A gap by homotopy, when a simple bound is too crude: 8 electrons in 6 orbitals of N-methylformamide

N-methylformamide (C₂H₅NO, SMILES CNC=O, with its heavy atoms numbered from the left). Bond lengths in Å: N–C3 1.34; C3–O 1.20. We keep 8 electrons in 6 localized RHF/6-31G* orbitals, and freeze the other 24. Filled in the mean field: 1 = σ(N–C3), 2 = sp(O), 3 = π(C3–O), 4 = p(N). Empty: 5 = π*(C3–O), 6 = σ*(N–C3).
H = Σ h_pq E_pq + ½ Σ (pq|rs) (E_pq E_rs − δ_qr E_ps), where E_pq = a†_p↑ a_q↑ + a†_p↓ a_q↓. It is defined by these rounded integrals, in millihartree, with h_pq = h_qp and (pq|rs) = (qp|rs) = (rs|pq). Any others are small, and are set to zero.
h11 = −4086, h22 = −3789, h33 = −3473, h44 = −3136, h55 = −3022, h66 = −2858, h12 = 29, h16 = −51, h26 = −13, h34 = −47, h35 = 173, h45 = −47
(11|11) = 817, (11|22) = 260, (11|33) = 338, (11|44) = 578, (11|55) = 473, (11|66) = 709, (22|22) = 874, (22|33) = 612, (22|44) = 220, (22|55) = 434, (22|66) = 304, (33|33) = 620, (33|44) = 270, (33|55) = 489, (33|66) = 379, (44|44) = 598, (44|55) = 379, (44|66) = 527, (55|55) = 528, (55|66) = 500, (66|66) = 685
(12|12) = 1, (13|13) = 5, (14|14) = 65, (15|15) = 19, (16|16) = 160, (23|23) = 72, (24|24) = 2, (25|25) = 40, (26|26) = 9, (34|34) = 10, (35|35) = 128, (36|36) = 8, (45|45) = 67, (46|46) = 27, (56|56) = 33
(11|12) = −5, (11|16) = 52, (11|26) = 13, (11|34) = 24, (11|35) = 85, (11|45) = −32, (22|12) = 5, (22|16) = −38, (22|26) = −14, (22|34) = −34, (22|35) = −187, (22|45) = 59, (33|12) = −2, (33|16) = −59, (33|26) = −5, (33|34) = −13, (33|35) = −107, (33|45) = 67, (44|12) = −2, (44|16) = 104, (44|26) = 9, (44|34) = 1, (44|35) = 54, (44|45) = −96, (55|12) = −3, (55|16) = −62, (55|34) = 15, (55|35) = 22, (55|45) = 49, (66|12) = −5, (66|16) = 14, (66|26) = 8, (66|34) = 21, (66|35) = 78, (66|45) = −14
(12|16) = 3, (12|26) = −2, (12|34) = −1, (12|35) = −3, (12|45) = −1, (13|14) = 9, (13|15) = 9, (13|24) = −1, (13|25) = −2, (13|36) = −6, (13|46) = −4, (13|56) = −11, (14|15) = 4, (14|23) = 2, (14|24) = −1, (14|25) = −5, (14|36) = −11, (14|46) = 23, (14|56) = −33, (15|23) = 1, (15|24) = −2, (15|25) = −5, (15|36) = −9, (15|46) = −16, (15|56) = −16, (16|26) = 1, (16|34) = −17, (16|35) = −20, (16|45) = −78, (23|24) = −11, (23|25) = −51, (24|25) = 9, (24|36) = 1, (24|46) = 1, (24|56) = 2, (25|36) = 3, (25|46) = 2, (25|56) = 5, (26|34) = 2, (26|35) = 5, (26|45) = −2, (34|35) = 31, (34|45) = 12, (36|46) = 3, (36|56) = 13, (46|56) = −1

The aim is a proved window on the lowest singlet level of one symmetry, starting from an operator below H whose levels can be written down. The exact low levels and their states were computed first, by diagonalization. No proof relies on them, but they were used to pose the problem, and help to choose the symmetry, where to start, which bounds to try or keep and when to stop. A ket such as |222ud0⟩ is the normalized, spin-adapted configuration with those occupations n1, n2, …, where u and d are single electrons that raise and lower the running spin by ½ (Condon–Shortley phases, creators in orbital order). Numbers are shown rounded, so 0.00 need not be exactly zero, and bounds are rounded outwards. Any number whose inputs aren't all shown comes from unrounded values, and a list of the lowest or largest may stop within a tie.

Setting up
Every term of H conserves the parity of n3 + n4 + n5. E₁ ≤ E₂ ≤ … are the levels of H on the 57 singlet configurations of 8 electrons with n3 + n4 + n5 even.
Measure energies from ⟨222200|H|222200⟩ = −17257. The mean field of |222200⟩, F_pq = h_pq + Σ_r n_r [(pq|rr) − ½(pr|rq)], has F11 = −988, F22 = −806, F33 = −500, F44 = −479, F55 = 274, F66 = 776, F12 = 22 and F34 = −77, with the rest at most 3 in size.
The lowest diagonal energies:
  |222200⟩ at 0
  ⟨222ud0|H|222ud0⟩ = F55 − F44 − (44|55) + 2(45|45) = 274 + 479 − 379 + 2·67 = 508 (p(N) → π*)
  ⟨22u2d0|H|22u2d0⟩ = F55 − F33 − (33|55) + 2(35|35) = 274 + 500 − 489 + 2·128 = 541 (π → π*)
  |22ud20⟩ at 794, |220220⟩ at 996

A trial state for E₁
Let ψ be the normalized lowest state in a trial space of selected configurations, with the mean μ (an upper bound), the residual r = (H − μ)ψ and the variance σ² = |r|². Select |222200⟩. Then μ = 0.0 and σ² = 71100. Adding a configuration f, with residual r and Δ = H_ff − μ, should lower μ by the second-order gain √(Δ²/4 + r²) − Δ/2 ≈ r²/Δ. Each addition cancels its share of σ², but brings new residuals.
Candidates to add:
  |222020⟩: r = 67, Δ = 1250, gain 3.6, share 6%
  |220220⟩ (π² → π*²): r = 128, Δ = 996, gain 16, share 23%
  |202220⟩: r = 40, Δ = 1906, gain 0.84, share 2%
  |u22udd⟩ (σ p(N) → π* σ*): r = −107, Δ = 1818.5, gain 6.3, share 16%
  |u22dud⟩: r = 94, Δ = 1741.5, gain 5.1, share 12%
  |022202⟩ (σ² → σ*²): r = 160, Δ = 2514, gain 10, share 36%
Add all but |222020⟩ and |202220⟩, the best four of these for μ. Then μ = −35.3 and σ² = 8680. If the first level is E and the second is at least β > μ, then ⟨(H − E)(H − β)⟩ ≥ 0 gives Temple's bound E ≥ μ − σ²/(β − μ), whose last term is the loss.

Dropping every square
For any occupations ν, put ρ_pp = n_p − ν_p and, for p < q, ρ_pq = E_pq + E_qp. With a and b running over these pairs, H = c + Σ u_a ρ_a + W, where W = ½ Σ (a|b) ρ_a ρ_b and u_pq = h_pq + Σ_r [ν_r (pq|rr) − ½(pr|rq)]. Any part of W with a positive definite matrix is a sum of squares and can be dropped, as in Onsager's argument.
Take ν from |222200⟩, so that u_pq = F_pq + ½ Σ_r (ν_r − 1)(pr|rq):
  u11 = −988 + ½(817 + 1 + 5 + 65 − 19 − 160) = −633.5
  u22 = −806 + ½(1 + 874 + 72 + 2 − 40 − 9) = −356
  u33 = −500 + ½(5 + 72 + 620 + 10 − 128 − 8) = −214.5
  u44 = −479 + ½(65 + 2 + 10 + 598 − 67 − 27) = −188.5
  u55 = 274 + ½(19 + 40 + 128 + 67 − 528 − 33) = 120.5
  u66 = 776 + ½(160 + 9 + 8 + 27 − 33 − 685) = 519
  u16 = 0 + ½(52 − 2 − 6 + 23 + 16 − 14) = 34.5
  u35 = 0 + ½(9 − 51 − 107 + 12 − 22 − 13) = −86
  u45 = 1 + ½(4 + 9 + 31 − 96 − 49 + 1) = −49
  u12 = 23.5, u26 = −8.5, u34 = −85.5
There W has the mean ½ Σ (pq|pq)⟨ρ_pq²⟩ = 19 + 160 + 40 + 9 + 128 + 8 + 67 + 27 = 458, so c = −458. The rounded matrix (a|b) is positive definite, by an exact check, once 0.5 is added to each (pq|pq) with p < q. As ρ_pq² ≤ 4, this shows that W ≥ −½·0.5·4·15 = −15. That leaves the one-electron operator 2312 + Σ u_pq E_pq. Rotating the orbitals within each symmetry to diagonalize u turns its diagonal into −636.5, −354.1, −310.0, −116.2, 143.7 and 520.1. The lowest fillings in this sector:
  222200, one singlet: 2312 − 2·636.54 − 2·354.1 − 2·310.0 − 2·116.2 = −521.7
  222110, one singlet: −521.7 + 116.24 + 143.75 = −261.7
  221210, one singlet: −521.69 + 310.0 + 143.75 = −67.9
  222020, one singlet: −521.7 + 2·116.24 + 2·143.75 = −1.7
  221120, one singlet: −521.7 + 310.0 + 116.2 + 2·143.75 = 192.0
  212201, one singlet: −521.7 + 354.1 + 520.1 = 352.5
  220220, one singlet: −521.7 + 2·310.0 + 2·143.75 = 385.8
So E₁ ≥ −522, E₂ ≥ −262, E₅ ≥ 192 and E₆ ≥ 352. With β = −262, which isn't above μ, there's no bound yet.

Putting the squares back gradually
Call that one-electron operator B. As V = H − B ≥ 0, every level of H(s) = B + sV rises with s. So start from a level of B that is high enough, and raise s, so that the level below rises towards it. A lower bound on that level there holds for all larger s, which leaves one level fewer to follow (Goerisch's and Plum's homotopy).
The eigenvalues θ₁ ≤ θ₂ ≤ … of H in a trial space of selected configurations (Ritz values) bound the levels from above. Their unit vectors φ_k, with the largest coefficient positive, have residuals r_k = (H − θ_k)φ_k outside that space. Lehmann's bound is Temple's for m states at once. If level m + 1 is at least β > θ_m, then levels 1 to m are at least the eigenvalues, in order, of the matrix L_kl = θ_k δ_kl − r_k·r_l/√((β − θ_k)(β − θ_l)). For every s, select the 45 configurations with at most three electrons moved from |222200⟩. Each bound is L's top eigenvalue. At each stage, scan all the remaining s up to 1, in steps of 0.02, and take the one with the highest bound plus 15s, which favours long steps. The rows show that s, up to two others near it and the one nearest the estimate. The homotopy was run from each of B's levels 3 to 8, in each of two trial spaces. The run below was picked, among those of at most four stages that raise s at least twice, for a wide gap at a low cost. A run with more stages reached β = 141 (computed).
At s = 0, θ₅ = 192 belongs to 0.68|222020⟩ − 0.66|220220⟩ + …, in which ⟨V⟩ = 807. So it should reach β = 352 near s = 160/807 = 0.20. From the scan:
  s = 0.12: θ₅ = 292.2, L55 = 292.2 − 330/59.8 = 286.7, level 5 ≥ 286
  s = 0.16: θ₅ = 326.9, L55 = 326.9 − 585/25.1 = 303.6, level 5 ≥ 303
  s = 0.2: θ₅ = 361.9, too far
Take s = 0.16, so E₅ ≥ 303.
At s = 0.16, θ₄ = 149 belongs to 0.69|22ud20⟩ + 0.48|222020⟩ + …, in which ⟨V⟩ = 916. So it should reach β = 303 near s = 0.16 + 154/916 = 0.33. From the scan:
  s = 0.2: θ₄ = 185.1, L44 = 185.1 − 888/118 = 177.6, level 4 ≥ 177
  s = 0.28: θ₄ = 256.0, L44 = 256.0 − 1610/47.0 = 221.7, level 4 ≥ 221
  s = 0.32: θ₄ = 290.7, L44 = 290.67 − 2030/12.33 = 126.0, the other entries lift the top eigenvalue to 140.1, level 4 ≥ 140
Take s = 0.28, so E₄ ≥ 221.
At s = 0.28, θ₃ = 104 belongs to 0.75|22u2d0⟩ + 0.51|222ud0⟩ + …, in which ⟨V⟩ = 581. So it should reach β = 221 near s = 0.28 + 117/581 = 0.48. From the scan:
  s = 0.36: θ₃ = 149.8, L33 = 149.8 − 453/71.2 = 143.4, level 3 ≥ 143
  s = 0.44: θ₃ = 194.5, L33 = 194.5 − 641/26.5 = 170.3, level 3 ≥ 170
  s = 0.46: θ₃ = 205.5, L33 = 205.54 − 691/15.46 = 160.8, the other entries lift the top eigenvalue to 161.2, level 3 ≥ 161
  s = 0.48: θ₃ = 216.5, L33 = 216.5 − 744/4.50 = 51.2, the other entries lift the top eigenvalue to 82.3, level 3 ≥ 82
Take s = 0.44, so E₃ ≥ 170.
At s = 0.44, θ₂ = 56 belongs to 0.81|222ud0⟩ − 0.56|22u2d0⟩ + …, in which ⟨V⟩ = 616. So it should reach β = 170 near s = 0.44 + 114/616 = 0.63. From the scan:
  s = 0.54: θ₂ = 115.5, L22 = 115.5 − 539/54.5 = 105.6, level 2 ≥ 105
  s = 0.58: θ₂ = 138.5, L22 = 138.5 − 709/31.5 = 115.99, level 2 ≥ 115
  s = 0.6: θ₂ = 149.8, L22 = 149.8 − 806/20.2 = 109.9, level 2 ≥ 109
  s = 0.62: θ₂ = 161.0, L22 = 161.04 − 912/8.96 = 59.3, level 2 ≥ 59
Take s = 0.58, so E₂ ≥ 115.

Closing the window on E₁
With β = 115, E₁ ≥ −35.3 − 8680/150 = −94. From here, aim for a window of at most 10 on E₁.

Improving the trial state for E₁
The largest |r| are 58 on |222020⟩, 31 on |202220⟩ and 27 on |020222⟩. Totals above each cut:
  above 30: two configurations, gain 3.1, share 49%
  above 20: six configurations, gain 4.9, share 79%
  above 10: 10 configurations, gain 5.3, share 93%
  above 5: 19 configurations, gain 5.7, share 99%
This step's goal is to bring the window on E₁ below 9.2. Of the cuts on |r| that were tried (50, 30, 20 and 10), take the highest that meets the goal. Add all above 10, and then any whose new residuals are above it, which takes the trial space from five to 18 configurations. Then μ = −41.55 and σ² = 537. So E₁ ≥ −41.553 − 537/156.6 = −44.99.

Result
So E₁ lies in [−44.99, −41.55], a window of 3.44. Diagonalization gives E₁ = −41.795 and E₂ = 357 (computed).

A second case: one C–H σ bond and one C–N σ bond of N-methylformamide with its N–C3 bond stretched to 2.20 Å

N-methylformamide (C₂H₅NO, SMILES CNC=O, with its heavy atoms numbered from the left), with its N–C3 bond stretched from 1.34 to 2.20 Å. Bond lengths in Å: C3–H9 1.11. We keep 4 electrons in 4 localized RHF/6-31G orbitals, and freeze the other 28. Filled in the mean field: 1 = σ(N–C3), 2 = σ(C3–H9). Empty: 3 = σ*(N–C3), 4 = σ*(C3–H9).
Now H has these integrals:
h11 = −1693, h22 = −2179, h33 = −1396, h44 = −1224, h12 = −45, h13 = 135, h14 = −33, h23 = 32, h24 = −146, h34 = 103
(11|11) = 528, (11|22) = 341, (11|33) = 484, (11|44) = 322, (22|22) = 692, (22|33) = 392, (22|44) = 630, (33|33) = 517, (33|44) = 370, (44|44) = 633
(12|12) = 26, (13|13) = 156, (14|14) = 24, (23|23) = 26, (24|24) = 151, (34|34) = 25
(11|12) = 38, (11|13) = 59, (11|14) = −31, (11|23) = −25, (11|24) = 52, (11|34) = −24, (22|12) = −32, (22|13) = −109, (22|14) = 46, (22|23) = 18, (22|24) = 37, (22|34) = 17, (33|12) = 30, (33|13) = −12, (33|14) = −27, (33|23) = −21, (33|24) = 85, (33|34) = 2, (44|12) = −38, (44|13) = −95, (44|14) = 51, (44|23) = 18, (44|24) = −15, (44|34) = 18
(12|13) = −1, (12|14) = −6, (12|23) = −23, (12|24) = 30, (12|34) = −11, (13|14) = −23, (13|23) = 8, (13|24) = −38, (13|34) = −32, (14|23) = −4, (14|24) = −27, (14|34) = −6, (23|24) = −10, (23|34) = 15, (24|34) = 14

The aim is a proved window on the lowest singlet level, starting from an operator below H whose levels can be written down. Again the exact levels and states were used to pose the problem, and help to choose where to start, which bounds to try or keep and when to stop.

Setting up
E₁ ≤ E₂ ≤ … are the levels of H on the 20 singlet configurations of 4 electrons.
Measure energies from ⟨2200|H|2200⟩ = 2h11 + 2h22 + (11|11) + (22|22) + 4(11|22) − 2(12|12) = −2·1693 − 2·2179 + 528 + 692 + 4·341 − 2·26 = −5212. The mean field of |2200⟩ has F11 = −509, F22 = −831, F33 = 174, F44 = 505, F12 = −39 and F34 = 122, with the rest at most 2 in size.
The lowest diagonal energies:
  |2200⟩ at 0
  ⟨u2d0|H|u2d0⟩ = F33 − F11 − (11|33) + 2(13|13) = 174 + 509 − 484 + 2·156 = 511 (σ(N–C3) → σ*(N–C3))
  ⟨2ud0|H|2ud0⟩ = F33 − F22 − (22|33) + 2(23|23) = 174 + 831 − 392 + 2·26 = 665 (σ(C3–H9) → σ*(N–C3))
  |u20d⟩ at 740

A trial state for E₁
Select |2200⟩. Then μ = 0.0 and σ² = 56500.
Candidates to add:
  |2002⟩ (σ(C3–H9)² → σ*(C3–H9)²): r = 151, Δ = 1779, gain 13, share 40%
  |uudd⟩: r = 59, Δ = 1386.5, gain 2.5, share 6%
  |udud⟩: r = 42, Δ = 1131.5, gain 1.6, share 3%
  |0220⟩ (σ(N–C3)² → σ*(N–C3)²): r = 156, Δ = 787, gain 30, share 43%
Add |2002⟩ and |0220⟩, the best two of these for μ. Then μ = −41.88 and σ² = 13500.

Dropping every square
Take ν from |2200⟩, so that u_pq = F_pq + ½ Σ_r (ν_r − 1)(pr|rq):
  u11 = −509 + ½(528 + 26 − 156 − 24) = −322
  u22 = −831 + ½(26 + 692 − 26 − 151) = −560.5
  u33 = 174 + ½(156 + 26 − 517 − 25) = −6
  u44 = 505 + ½(24 + 151 − 25 − 633) = 263.5
  u13 = −1 + ½(59 − 23 + 12 + 6) = 26
  u34 = 122 + ½(−23 − 10 − 2 − 18) = 95.5
  u12 = −26.5, u14 = −12, u23 = 13, u24 = 16.5
There W has the mean ½ Σ (pq|pq)⟨ρ_pq²⟩ = 156 + 24 + 26 + 151 = 357, so c = −357. The rounded matrix (a|b) is positive definite, by an exact check, once 0.5 is added to each (pq|pq) with p < q. As ρ_pq² ≤ 4, this shows that W ≥ −½·0.5·4·6 = −6. That leaves the one-electron operator 1402 + Σ u_pq E_pq. Rotating the orbitals to diagonalize u turns its diagonal into −321.8, −564.0, −33.6 and 294.4. The lowest fillings in this sector:
  2200, one singlet: 1402 − 2·321.8 − 2·564.0 = −369.6
  1210, one singlet: −369.6 + 321.8 − 33.6 = −81.4
  2110, one singlet: −369.6 + 564.0 − 33.6 = 160.8
  0220, one singlet: −369.6 + 2·321.8 − 2·33.6 = 206.8
  1201, one singlet: −369.65 + 321.78 + 294.4 = 246.5
So E₁ ≥ −370, E₂ ≥ −82, E₃ ≥ 160 and E₄ ≥ 206. With β = −82, which isn't above μ, there's no bound yet.

Putting the squares back gradually
For every s, select the 19 configurations with at most three electrons moved from |2200⟩. The homotopy was run from each of B's levels 3 to 8, in each of two trial spaces. The run below was picked, among those of at most four stages that raise s at least twice, for a wide gap at a low cost. A run with more stages reached β = 205 (computed).
At s = 0, θ₃ = 161 belongs to 0.94|2ud0⟩ − 0.30|2u0d⟩ + …, in which ⟨V⟩ = 468. So it should reach β = 206 near s = 45/468 = 0.10. From the scan:
  s = 0: θ₃ = 160.8, L33 = 160.8 − 0.00284/45.2 = 160.8, level 3 ≥ 160
  s = 0.02: θ₃ = 170.1, L33 = 170.1 − 0.00441/35.9 = 170.1, level 3 ≥ 170
  s = 0.08: θ₃ = 197.6, L33 = 197.6 − 0.0431/8.40 = 197.6, level 3 ≥ 197
  s = 0.1: θ₃ = 206.6, too far
Take s = 0.08, so E₃ ≥ 197.
At s = 0.08, θ₂ = −37 belongs to 0.93|u2d0⟩ − 0.30|u20d⟩ + …, in which ⟨V⟩ = 554. So it should reach β = 197 near s = 0.08 + 234/554 = 0.50. From the scan:
  s = 0.48: θ₂ = 175.8, L22 = 175.8 − 28.7/21.2 = 174.4, level 2 ≥ 174
  s = 0.5: θ₂ = 185.9, L22 = 185.9 − 38.8/11.1 = 182.4, level 2 ≥ 182
  s = 0.52: θ₂ = 195.9, L22 = 195.887 − 51.1/1.113 = 150.0, the other entries lift the top eigenvalue to 150.1, level 2 ≥ 150
Take s = 0.5, so E₂ ≥ 182.

Closing the window on E₁
With β = 182, E₁ ≥ −41.88 − 13500/224 = −103. From here, aim for a window of at most 10 on E₁.

Improving the trial state for E₁
The largest |r| are 71 on |02ud⟩, 44 on |ud02⟩ and 41 on |0022⟩. Totals above each cut:
  above 50: one configuration, gain 4.1, share 37%
  above 30: five configurations, gain 8.1, share 85%
  above 10: 11 configurations, gain 9.5, share 99%
  above 3: 15 configurations, gain 9.7, share 99.99%
This step's goal is to bring the window on E₁ below 9.2. Of the cuts on |r| that were tried (50, 30 and 10), take the highest that meets the goal. Add all above 30, and then any whose new residuals are above it, which takes the trial space from three to nine configurations. Then μ = −50.2 and σ² = 1940. So E₁ ≥ −50.23 − 1944/232 = −58.7.

Result
So E₁ lies in [−58.7, −50.2], a window of 8.5. Diagonalization gives E₁ = −51.91 and E₂ = 420 (computed).